Blume–Capel model on the edge-centred cubic lattice, with J₁, J₂ and D

The infinite edge-centred cubic lattice consists of the integer points (x, y, z) with no odd coordinate (type A) or one (type B), with metric R² = x² + y² + z². Each site has a spin S = 0 or ±1, and H = Σ J SᵢSⱼ + Σ D Sᵢ², counting each pair once, with couplings labelled by symmetry class.

class | R² | example | pairs per site
1 | 1 | (0,0,0) to (1,0,0), A–B | 3/2
2 | 2 | (1,0,0) to (0,1,0), B–B | 3

Bound the ground-state energy per site, E₀, for (J₁, J₂, D) = (−5, 1, 5), (5, 1, 4) and (2, −2, 1).

With spatial averages Q = ⟨S²⟩ and C = ⟨SᵢSⱼ⟩, the energy per site is E = (3/2)J₁C₁ + 3J₂C₂ + (1/4)DQ_A + (3/4)DQ_B. An inequality that holds in every state of a small cluster can be averaged over all the cluster's symmetry images. That makes it a linear constraint on these moments in any configuration, periodic or not. Below, a, b, c, … are the values on a cluster's sites, in order, and brackets give the classes of their pairs. Each step adds a constraint that the last optimum violates, and minimizes E again. The steps were picked from a wider search, with the final certificate known.

For (−5, 1, 5), E = (5/4)Q_A + (15/4)Q_B − (15/2)C₁ + 3C₂. Term by term, E ≥ −21/2 at the moments (Q_A, Q_B, C₁, C₂) = (0, 0, 1, −1).
On the pair a (0,0,0), b (1,0,0) [types AB; in class 1], b² − ab ≥ 0 in all 3² states, so L₁ = Q_B − C₁ ≥ 0. It was −1 at the last optimum; now linear programming gives E ≥ −27/4 at (0, 1, 1, −1).
On the sites of L₁, a² − ab ≥ 0 in all 3² states, so L₂ = Q_A − C₁ ≥ 0. It was −1; now E ≥ −11/2 at (1, 1, 1, −1).
On the right triangle a (0,0,0), b (1,0,0), c (0,1,0) [types ABB; ab, ac in class 1; bc in 2], 2a² + b² + c² − 3ab − 3ac + 2bc ≥ 0 in all 3³ states, so L₃ = Q_A + Q_B − 3C₁ + C₂ ≥ 0. It was −2; now E ≥ −7/4 at (1, 0, 0, −1).
On (1,0,0), (0,1,0) [types BB; in class 2], a² + b² + 2ab ≥ 0 in all 3² states, so L₄ = Q_B + C₂ ≥ 0. It was −1; now E ≥ −1 at (1, 1/3, 1/3, −1/3).
On the sites of L₃, b² + c² − ab − ac + 2bc ≥ 0 in all 3³ states, so L₅ = Q_B − C₁ + C₂ ≥ 0. It was −1/3; now E ≥ −5/8 at (1, 1/2, 1/2, 0).
On the tetrahedron a (0,0,0), b (1,0,0), c (0,1,0), d (0,0,1) [types ABBB], add these lines, whose means follow the arrows:
  2a² → 2Q_A
  b² + c² + d² → 3Q_B
  −3(ab + ac + ad) → −9C₁
  2(bc + bd + cd) → 6C₂
Over 3⁴ states the least sum is 0, so L₆ = 2Q_A + 3Q_B − 9C₁ + 6C₂ ≥ 0. It was −1; now E ≥ −1/4 at (1, 2/3, 2/3, 1/3).
The certificate is E + 1/4 = (15/8)L₁ + (3/4)L₃ + (3/8)L₆ + (1/4)(1 − Q_A), in which no term is negative. From above, a search of periodic cells suggests S = 0 where y ≡ 1 mod 2; otherwise S = −1 (4-site cell). Per cell SᵢSⱼ sums to 4 over 6 and 4 over 12 pairs, which matches the optimum, so E₀ = −1/4.
Relative to the ordering energy (a uniformly random configuration’s energy minus this one’s), 10/3 + 1/4 = 43/12, the gap went 286%, 181%, 147%, 42%, 21%, 10%, 0, and dropping one constraint reopens it to 21% (L₁), 7.0% (L₃) or 10% (L₆). For general couplings the multipliers are (6J₁ + 9D)/8 on L₁, (−6J₁ − 12J₂ − 3D)/4 on L₃, (2J₁ + 8J₂ + D)/8 on L₆ and (−4J₁ − 4J₂ − 3D)/4 on (1 − Q_A). Varying J₂ alone, the proof holds for 5/8 ≤ J₂ ≤ 5/4. Below 5/8 the structure is beaten by S = −1 everywhere, with moments (1, 1, 1, 1). Above 5/4 it is beaten by S = 0 everywhere, with moments (0, 0, 0, 0).

For (5, 1, 4), E = Q_A + 3Q_B + (15/2)C₁ + 3C₂. With L₁ to L₆, E ≥ −15/2 at (0, 0, −1, 0).
On the sites of L₁, b² + ab ≥ 0 in all 3² states, so L₇ = Q_B + C₁ ≥ 0. It was −1, but (0, 1, −1, −1) still reaches −15/2.
On the sites of L₁, a² + ab ≥ 0 in all 3² states, so L₈ = Q_A + C₁ ≥ 0. It was −1; now E ≥ −13/2 at (1, 1, −1, −1).
On the sites of L₃, 2a² + b² + c² + 3ab + 3ac + 2bc ≥ 0 in all 3³ states, so L₉ = Q_A + Q_B + 3C₁ + C₂ ≥ 0. It was −2; now E ≥ −3/2 at (1, 1/3, −1/3, −1/3).
On the sites of L₃, b² + c² + ab + ac + 2bc ≥ 0 in all 3³ states, so L₁₀ = Q_B + C₁ + C₂ ≥ 0. It was −1/3; now E ≥ −5/4 at (1, 1/2, −1/2, 0).
On the sites of L₆, add:
  2a² → 2Q_A
  b² + c² + d² → 3Q_B
  3(ab + ac + ad) → 9C₁
  2(bc + bd + cd) → 6C₂
Over 3⁴ states the least sum is 0, so L₁₁ = 2Q_A + 3Q_B + 9C₁ + 6C₂ ≥ 0. It was −1; now E ≥ −1 at (1, 2/3, −2/3, 1/3).
The certificate is E + 1 = (3/4)L₇ + (3/2)L₉ + (1/4)L₁₁ + (1 − Q_A). Take S = +1 at (0,0,0); S = 0 at (1,0,0); otherwise S = −1, with periods (2,0,0), (0,2,0), (0,0,2) (4-site cell). Per cell SᵢSⱼ sums to −4 over 6 and 4 over 12 pairs, which matches the optimum, so E₀ = −1.
Relative to the ordering energy, 8/3 + 1 = 11/3, the gap went 177%, 177%, 150%, 14%, 6.8%, 0, and dropping one constraint reopens it to 6.8% (L₇), 14% (L₉) or 6.8% (L₁₁). As C₂ = 1/3 − L₉ + (1/3)L₁₁ − (1/3)(1 − Q_A), any configuration within ε of E₀ has 1/3 − (2/3)ε ≤ C₂ ≤ 1/3 + (4/3)ε.

For (2, −2, 1), E = (1/4)Q_A + (3/4)Q_B + 3C₁ − 6C₂. With L₁ to L₁₁, E ≥ −8 at (1, 1, −1, 1).
The certificate is E + 8 = (3/4)L₇ + (1/4)L₈ + 2(1 + C₁) + 6(1 − C₂). Take S = +1 on type A and S = −1 on type B. Per cell SᵢSⱼ sums to −6 over 6 and 12 over 12 pairs, which matches the optimum, so E₀ = −8.
For general couplings the multipliers are 3D/4 on L₇, D/4 on L₈, (3J₁ − 2D)/2 on (1 + C₁) and −3J₂ on (1 − C₂). Varying J₂ alone, the proof holds for J₂ ≤ 0.

The searches whose results were kept took 0.4 s.